From DQG towards DQG+T1+T2, one inequality at a time: methyllithium (LiCH₃) with C–H at 1.9 Å, (6e, 6o)

The model geometry is C3v, with these bond lengths in Å: Li–C 1.98; each C–H 1.10. Angle: H1–C–H2 106°. From there C–H1, C–H2 and C–H3 are set to 1.9 Å, the pieces moving rigidly. H is the Coulomb Hamiltonian of 6 electrons in the 6 natural orbitals of a ¹A′ CASSCF/cc-pVDZ solution, with 3 inner orbitals (3 a′) kept full. This finite model is defined by its integrals in double precision, and its lower bounds say nothing about the continuum.

Orbitals (Cs labels; main atomic weights):
1 (a′): σ(C–H1); C 2p 41%, H1 1s 38%
2 (a″): σ(C–H2, C–H3); H2/H3 1s 56%, C 2p 41%
3 (a′): σ(C–H); C 2p 49%, H 1s 47%
4 (a′): σ*(C–H); H 1s 51%, C 2p 36%
5 (a′): σ*(C–H1); C 2p 56%, H1 1s 29%
6 (a″): σ*(C–H2, C–H3); C 2p 56%, H2/H3 1s 43%

The determinant Φ with occupations |222000⟩ lies at −46.6560 hartree. E is H's lowest singlet eigenvalue, in millihartree (mEh) from there, and −E will be called the correlation energy. Starting from the DQG lower bound, how much does each short violated inequality of type T1 or T2 buy?

Energy bounds are rounded outwards (lower ones down, upper ones up). The gaps and percentages that follow come from the printed numbers.

⟨H⟩ is linear in the one- and two-electron density matrices (the moments), so its minimum under conditions that every state obeys is a lower bound, here certified in interval arithmetic. The minimizing moments are called the optimum. With annihilators a, occupations n = a†a and their total N, ⟨B†B⟩ ≥ 0 for any linear combination B of monomials aa (D), a†a† (Q) or a†a (G). For aaa (T1) or a†aa (T2), the three-electron terms cancel in ⟨B†B + BB†⟩ ≥ 0. The moments are spin-invariant, and obey the sum rules ⟨X(N − 6)⟩ = ⟨XS_z⟩ = 0 for X = 1 or a†a.

Full CI (95 ¹A′ functions) gives a state Ψ with the leading weights |222000⟩ 0.753, |121110⟩ 0.041, |211101⟩ 0.041, |220200⟩ 0.029, |022020⟩ 0.025, |202002⟩ 0.025 and occupations 1.825, 1.825, 1.813, 0.219, 0.159, 0.159. Ψ proves E ≤ −158.721 and is numerically exact, so a lower bound's gap to that is its own slack. DQG gives E ≥ −167.30, a gap of 5.4% of the correlation energy, and DQG+T1+T2 gives E ≥ −159.405 (0.43%, in 0.4 s). Each step below finds a few monomials that expose a violation in the last optimum, imposes the condition on all their combinations (a small block of its matrix), and minimizes again. Progress is given as a share of the way from DQG to DQG+T1+T2. Moments are uncertified, and those of the DQG optimum include the occupations 1.818, 1.818, 1.787, 0.229, 0.174, 0.174.

Step 1. The optimum violates T1 on orbitals 1 [σ(C–H1)], 4 [σ*(C–H)] and 5 [σ*(C–H1)]. Take B₁ = a₄↓a₄↑a₁↑ and B₂ = a₅↓a₅↑a₁↑ (braces are anticommutators).
rounded mean of | Ψ | DQG
{B₁†, B₁} = n₁↑n₄↑n₄↓ + (1−n₁↑)(1−n₄↑)(1−n₄↓) = 1 − n₁↑ − n₄↑ − n₄↓ + n₁↑n₄↑ + n₁↑n₄↓ + n₄↑n₄↓ | 0.079 | 0.085
{B₂†, B₂} = n₁↑n₅↑n₅↓ + (1−n₁↑)(1−n₅↑)(1−n₅↓) | 0.019 | −0.001
{B₁†, B₂} = [n₁↑ + (1−n₁↑)]a†₄↑a†₄↓a₅↓a₅↑ = a†₄↑a†₄↓a₅↓a₅↑ | 0.025 | 0.025
The last column's −0.001 for B₂ is already impossible, and the cross term makes it worse. For B = B₁ − 3B₂, ⟨B†B + BB†⟩ = 0.085 − 9×0.001 − 6×0.025 = −0.074, against 0.100 in Ψ. Then E ≥ −167.23, up by 0.07, and 0.9% of the way.

Step 2. The optimum violates T1 on orbitals 2 [σ(C–H2, C–H3)], 4 [σ*(C–H)] and 6 [σ*(C–H2, C–H3)]. Take B₁ = a₄↓a₄↑a₂↑ and B₂ = a₆↓a₆↑a₂↑.
rounded mean of | Ψ | after step 1
{B₁†, B₁} = n₂↑n₄↑n₄↓ + (1−n₂↑)(1−n₄↑)(1−n₄↓) = 1 − n₂↑ − n₄↑ − n₄↓ + n₂↑n₄↑ + n₂↑n₄↓ + n₄↑n₄↓ | 0.079 | 0.085
{B₂†, B₂} = n₂↑n₆↑n₆↓ + (1−n₂↑)(1−n₆↑)(1−n₆↓) | 0.019 | 0.000
{B₁†, B₂} = [n₂↑ + (1−n₂↑)]a†₄↑a†₄↓a₆↓a₆↑ = a†₄↑a†₄↓a₆↓a₆↑ | 0.025 | 0.026
In the last column B₂ has a mean square of about zero, which by Cauchy–Schwarz leaves no room for such a cross term. For B = B₁ − 3B₂, ⟨B†B + BB†⟩ = 0.085 + 9×0.000 − 6×0.026 = −0.071, against 0.100 in Ψ. Then E ≥ −167.17, up by 0.06, and 1.6% of the way.

Step 3. The optimum violates T1 on orbitals 3 [σ(C–H)], 4 [σ*(C–H)] and 5 [σ*(C–H1)]. Take B₁ = a₅↓a₅↑a₃↑ and B₂ = a₄↓a₄↑a₃↑.
rounded mean of | Ψ | after step 2
{B₁†, B₁} = n₃↑n₅↑n₅↓ + (1−n₃↑)(1−n₅↑)(1−n₅↓) = 1 − n₃↑ − n₅↑ − n₅↓ + n₃↑n₅↑ + n₃↑n₅↓ + n₅↑n₅↓ | 0.087 | 0.101
{B₂†, B₂} = n₃↑n₄↑n₄↓ + (1−n₃↑)(1−n₄↑)(1−n₄↓) | 0.025 | −0.002
{B₁†, B₂} = [n₃↑ + (1−n₃↑)]a†₅↑a†₅↓a₄↓a₄↑ = a†₅↑a†₅↓a₄↓a₄↑ | 0.025 | 0.028
The last column's −0.002 for B₂ is already impossible, and the cross term makes it worse. For B = B₁ − 3B₂, ⟨B†B + BB†⟩ = 0.101 − 9×0.002 − 6×0.028 = −0.085, against 0.162 in Ψ. Then E ≥ −167.14, up by 0.03, and 2.0% of the way.

Step 4. The optimum violates T2 on orbitals 1 [σ(C–H1)], 2 [σ(C–H2, C–H3)], 3 [σ(C–H)] and 5 [σ*(C–H1)]. Take B₁ = a†₁↓a₅↑a₃↑, B₂ = a†₂↓a₅↑a₂↑ and B₃ = a†₃↓a₅↑a₁↑.
rounded mean of | Ψ | after step 3
{B₁†, B₁} = (1−n₁↓)n₃↑n₅↑ + n₁↓(1−n₃↑)(1−n₅↑) = n₁↓ − n₁↓n₃↑ − n₁↓n₅↑ + n₃↑n₅↑ | 0.092 | 0.106
{B₂†, B₂} = n₂↑(1−n₂↓)n₅↑ + (1−n₂↑)n₂↓(1−n₅↑) | 0.039 | 0.032
{B₃†, B₃} = n₁↑(1−n₃↓)n₅↑ + (1−n₁↑)n₃↓(1−n₅↑) | 0.024 | 0.015
{B₁†, B₂} = −[n₅↑ + (1−n₅↑)]a†₂↓a†₃↑a₂↑a₁↓ = −a†₂↓a†₃↑a₂↑a₁↓ | −0.015 | −0.019
{B₁†, B₃} = −[n₅↑ + (1−n₅↑)]a†₃↑a†₃↓a₁↓a₁↑ = −a†₃↑a†₃↓a₁↓a₁↑ | −0.025 | −0.029
{B₂†, B₃} = −[n₅↑ + (1−n₅↑)]a†₂↑a†₃↓a₂↓a₁↑ = −a†₂↑a†₃↓a₂↓a₁↑ | −0.015 | −0.019
For B = B₁ + B₂ + 2B₃, the last column gives ⟨B†B + BB†⟩ = 0.106 + 0.032 + 4×0.015 − 2×0.019 − 4×0.029 − 4×0.019 = −0.032, against 0.037 in Ψ. Then E ≥ −167.02, up by 0.12, and 3.5% of the way.

Step 5. The optimum violates T2 on orbitals 1 [σ(C–H1)], 4 [σ*(C–H)], 5 [σ*(C–H1)] and 6 [σ*(C–H2, C–H3)]. Take B₁ = a†₅↓a₄↑a₁↑, B₂ = a†₆↓a₆↑a₁↑ and B₃ = a†₄↓a₅↑a₁↑.
rounded mean of | Ψ | after step 4
{B₁†, B₁} = n₁↑n₄↑(1−n₅↓) + (1−n₁↑)(1−n₄↑)n₅↓ = n₅↓ + n₁↑n₄↑ − n₁↑n₅↓ − n₄↑n₅↓ | 0.097 | 0.108
{B₂†, B₂} = n₁↑n₆↑(1−n₆↓) + (1−n₁↑)(1−n₆↑)n₆↓ | 0.039 | 0.033
{B₃†, B₃} = n₁↑(1−n₄↓)n₅↑ + (1−n₁↑)n₄↓(1−n₅↑) | 0.022 | 0.010
{B₁†, B₂} = [n₁↑ + (1−n₁↑)]a†₄↑a†₆↓a₆↑a₅↓ = a†₄↑a†₆↓a₆↑a₅↓ | 0.014 | 0.016
{B₁†, B₃} = −[n₁↑ + (1−n₁↑)]a†₄↑a†₄↓a₅↓a₅↑ = −a†₄↑a†₄↓a₅↓a₅↑ | −0.025 | −0.029
{B₂†, B₃} = [n₁↑ + (1−n₁↑)]a†₄↓a†₆↑a₆↓a₅↑ = a†₄↓a†₆↑a₆↓a₅↑ | 0.014 | 0.016
For B = B₁ − B₂ + 2B₃, the last column gives ⟨B†B + BB†⟩ = 0.108 + 0.033 + 4×0.010 − 2×0.016 − 4×0.029 − 4×0.016 = −0.031, against 0.040 in Ψ. Then E ≥ −166.76, up by 0.26, and 6.8% of the way.

Step 6. The optimum violates T1 on orbitals 2 [σ(C–H2, C–H3)], 3 [σ(C–H)] and 6 [σ*(C–H2, C–H3)]. Take B₁ = a₆↑a₃↓a₃↑ and B₂ = a₆↑a₂↓a₂↑.
rounded mean of | Ψ | after step 5
{B₁†, B₁} = n₃↑n₃↓n₆↑ + (1−n₃↑)(1−n₃↓)(1−n₆↑) = 1 − n₃↑ − n₃↓ − n₆↑ + n₃↑n₃↓ + n₃↑n₆↑ + n₃↓n₆↑ | 0.076 | 0.089
{B₂†, B₂} = n₂↑n₂↓n₆↑ + (1−n₂↑)(1−n₂↓)(1−n₆↑) | 0.019 | 0.006
{B₁†, B₂} = [n₆↑ + (1−n₆↑)]a†₃↑a†₃↓a₂↓a₂↑ = a†₃↑a†₃↓a₂↓a₂↑ | 0.025 | 0.032
In the last column the cross term's size exceeds the Cauchy–Schwarz limit √(0.089×0.006) = 0.023. For B = B₁ − 3B₂, ⟨B†B + BB†⟩ = 0.089 + 9×0.006 − 6×0.032 = −0.049, against 0.097 in Ψ. Then E ≥ −166.72, up by 0.04, and 7.3% of the way.

Step 7. The optimum violates T1 on orbitals 1 [σ(C–H1)], 2 [σ(C–H2, C–H3)], 3 [σ(C–H)], 4 [σ*(C–H)], 5 [σ*(C–H1)] and 6 [σ*(C–H2, C–H3)]. Take B₁ = a₅↑a₃↑a₂↑, B₂ = a₆↑a₃↑a₁↑ and B₃ = a₄↑a₃↑a₂↑.
rounded mean of | Ψ | after step 6
{B₁†, B₁} = n₂↑n₃↑n₅↑ + (1−n₂↑)(1−n₃↑)(1−n₅↑) = 1 − n₂↑ − n₃↑ − n₅↑ + n₂↑n₃↑ + n₂↑n₅↑ + n₃↑n₅↑ | 0.047 | 0.041
{B₂†, B₂} = n₁↑n₃↑n₆↑ + (1−n₁↑)(1−n₃↑)(1−n₆↑) | 0.047 | 0.041
{B₃†, B₃} = n₂↑n₃↑n₄↑ + (1−n₂↑)(1−n₃↑)(1−n₄↑) | 0.024 | 0.020
{B₁†, B₂} = [n₃↑ + (1−n₃↑)]a†₂↑a†₅↑a₆↑a₁↑ = a†₂↑a†₅↑a₆↑a₁↑ | −0.030 | −0.037
{B₁†, B₃} = [n₂↑n₃↑ − (1−n₂↑)(1−n₃↑)]a†₅↑a₄↑ = −(1 − n₂↑ − n₃↑)a†₅↑a₄↑ | 0.013 | 0.014
{B₂†, B₃} = [n₃↑ + (1−n₃↑)]a†₁↑a†₆↑a₄↑a₂↑ = a†₁↑a†₆↑a₄↑a₂↑ | 0.013 | 0.011
For B = B₁ + B₂ − B₃, the last column gives ⟨B†B + BB†⟩ = 0.041 + 0.041 + 0.020 − 2×0.037 − 2×0.014 − 2×0.011 = −0.022, against 0.006 in Ψ. Then E ≥ −166.59, up by 0.13, and 9.0% of the way.

Step 8. The optimum violates T1 on orbitals 1 [σ(C–H1)], 2 [σ(C–H2, C–H3)], 3 [σ(C–H)], 4 [σ*(C–H)] and 6 [σ*(C–H2, C–H3)]. Take B₁ = a₄↑a₃↑a₁↑ and B₂ = a₆↑a₃↑a₂↑.
rounded mean of | Ψ | after step 7
{B₁†, B₁} = n₁↑n₃↑n₄↑ + (1−n₁↑)(1−n₃↑)(1−n₄↑) = 1 − n₁↑ − n₃↑ − n₄↑ + n₁↑n₃↑ + n₁↑n₄↑ + n₃↑n₄↑ | 0.024 | 0.015
{B₂†, B₂} = n₂↑n₃↑n₆↑ + (1−n₂↑)(1−n₃↑)(1−n₆↑) | 0.009 | 0.002
{B₁†, B₂} = [n₃↑ + (1−n₃↑)]a†₁↑a†₄↑a₆↑a₂↑ = a†₁↑a†₄↑a₆↑a₂↑ | 0.013 | 0.014
In the last column the cross term's size exceeds the Cauchy–Schwarz limit √(0.015×0.002) = 0.005. For B = B₁ − B₂, ⟨B†B + BB†⟩ = 0.015 + 0.002 − 2×0.014 = −0.011, against 0.007 in Ψ. Then E ≥ −166.42, up by 0.17, and 11% of the way.

Some later steps, taken in the same way:
step | type | the block's lowest eigenvalue | E ≥ | of the way | gap over −E
10 | T1 | −0.0037 | −166.27 | 13% | 4.8%
15 | T1 | −0.0034 | −165.84 | 18% | 4.5%
20 | T1 | −0.0012 | −165.49 | 23% | 4.3%
30 | T1 | −0.0023 | −165.23 | 26% | 4.1%
40 | T2 | −0.00053 | −165.06 | 28% | 4.0%

At step 10, withdrawing the block of step 1, 2, 3, 4, 5, 6, 7 or 8 would cost under 0.01, 0.05, under 0.01, 0.03, 0.58, under 0.01, 0.34 or 0.04 mEh. After step 40, the whole matrices still have an eigenvalue of −0.013 in T1 and −0.020 in T2.